Quantum bond vibrations in a C₁₉H₁₃ skeleton with one five-membered ring, two seven-membered rings and one eight-membered ring

In a Su–Schrieffer–Heeger model without Coulomb terms, 19 π electrons in all, each of spin ½, move on 19 carbon atoms, bonded along 1–2–3–4–5–1, 2–19–18–17–11–12–13–14–15–16–9–10–11, 3–10, 4–6–7–8–9. The one-electron matrix h has −t on each of the 22 bonds, and each t is the coordinate of its own untruncated oscillator, with the potential (t − 1)²/κ and the quantum ω. In units of an unstrained bond's hopping, κ = 0.6 and ω = 0.05. Enclose the ground energy E, counted from the free oscillators' zero-point energy.

Bounds are rounded outwards (lower ones down, upper ones up), and both terms of a bond's energy are rounded so as to lower it. The tables' gaps come from the printed numbers.

At t = 1, det(x + h) = (x⁸ + x⁷ − 7x⁶ − 6x⁵ + 15x⁴ + 10x³ − 10x² − 4x + 1)(x¹¹ − x¹⁰ − 14x⁹ + 13x⁸ + 68x⁷ − 58x⁶ − 135x⁵ + 100x⁴ + 99x³ − 50x² − 21x + 2). The occupied Hückel levels are −2.508, −2.056, −1.865, −1.593, −1.478, −1.324, −0.891, −0.802, −0.185, −0.082, the last singly, which before rounding give −25.485. A Lewis structure that doubles 2–19, 3–10, 4–5, 6–7, 8–9, 11–12, 13–14, 15–16, 17–18, at t = 1.6, gives E ≤ −9·2.6 = −23.4.

At any geometry the electrons' energy is at least −tr|X|, with X = h − μ, and tr|X| ≤ tr(A + XA⁻¹X)/2 for every matrix A > 0. That is quadratic in the t's, so H lies above a set of softened harmonic oscillators. For μ = 0 and a diagonal A, each atom adds −A/2. A bond gains −ct², with c the mean of 1/A on its two atoms, and its ground energy is −c/(1 − κc) + (ω/2)(√(1 − κc) − 1).
A = 2.1, as in McClelland's bound, gives E ≥ −19·1.05 − 22(0.6667 + 0.0039) = −34.7032. Better, take A = 2 on the 13 atoms with two bonds and 2.4 on the six atoms with three bonds:
nine bonds of type 2–2: c = 1/2, 1 − κc = 7/10, energy −0.7143 − 0.0041
eight bonds of type 2–3: c = 11/24, 1 − κc = 29/40, energy −0.6322 − 0.0038
five bonds of type 3–3: c = 5/12, 1 − κc = 3/4, energy −0.5556 − 0.0034
So E ≥ −(13·2 + 6·2.4)/2 − 9·0.7184 − 8·0.636 − 5·0.559 = −34.5486.

From above, relaxing the bonds to t = 1 + κp, with p the bond order, moves the levels to −3.32, −2.75, −2.55, −2.17, −2.00, −1.82, −1.22, −1.10, −0.29, −0.10, at an elastic cost of 4.537. From the unrounded levels, that determinant gives E ≤ −30.006, and mixing in states with one phonon and one electron–hole pair gives E ≤ −30.050 (50 ms). The tables give upper minus lower bound relative to the upper bound's gain over Hückel, here 4.565. The choice A = |X|, with μ at the Fermi level, makes the inequality exact at one geometry, but here μ lies on the half-filled level, so |X| is singular. The first two rows are worked above, and the last bound is a separate certificate with a full matrix A.
A | E ≥ | gap
a number | −34.7032 | 102%
by number of bonds | −34.5486 | 99%
optimized (0.2 s) | −30.346 | 6.5%

The optimized A leaves frequencies of 0.10 to 0.86 times ω. Against the determinant it loses 0.340, 42% of that in the potential's minimum and 58% in zero-point energy, while the phonon admixture gains 0.044. Uncertified:
bonds | relaxed t | mean t in the lower bound
1–2, 4–5 | 1.36 | 1.33
1–5 | 1.40 | 1.42
2–3, 3–4, 9–10, 10–11 | 1.26 | 1.26
2–19, 4–6 | 1.31 | 1.33
3–10 | 1.39 | 1.38
6–7, 18–19 | 1.43 | 1.40
7–8, 17–18 | 1.35 | 1.37
8–9, 11–17 | 1.39 | 1.37
9–16, 11–12 | 1.29 | 1.30
12–13, 15–16 | 1.42 | 1.41
13–14, 14–15 | 1.36 | 1.36

one change | range of relaxed t | E ≥, optimized A | E ≤ | gap
ω = 0.03 | as above | −30.266 | −30.033 | 5.1%
ω = 0.3 | as above | −31.182 | −30.213 | 20%
ω = 0.5 | as above | −31.748 | −30.313 | 30%
ω = 1 | as above | −33.005 | −30.506 | 50%
κ = 0.1 | 1.04 to 1.07 | −26.325 | −26.246 | 10%
κ = 0.2 | 1.09 to 1.14 | −27.134 | −27.007 | 8.3%
κ = 0.3 | 1.13 to 1.21 | −27.938 | −27.768 | 7.4%
κ = 1.2 | 1.43 to 2.00 | −35.228 | −34.646 | 6.4%
κ = 1.5 | 1.51 to 2.30 | −37.730 | −36.981 | 6.5%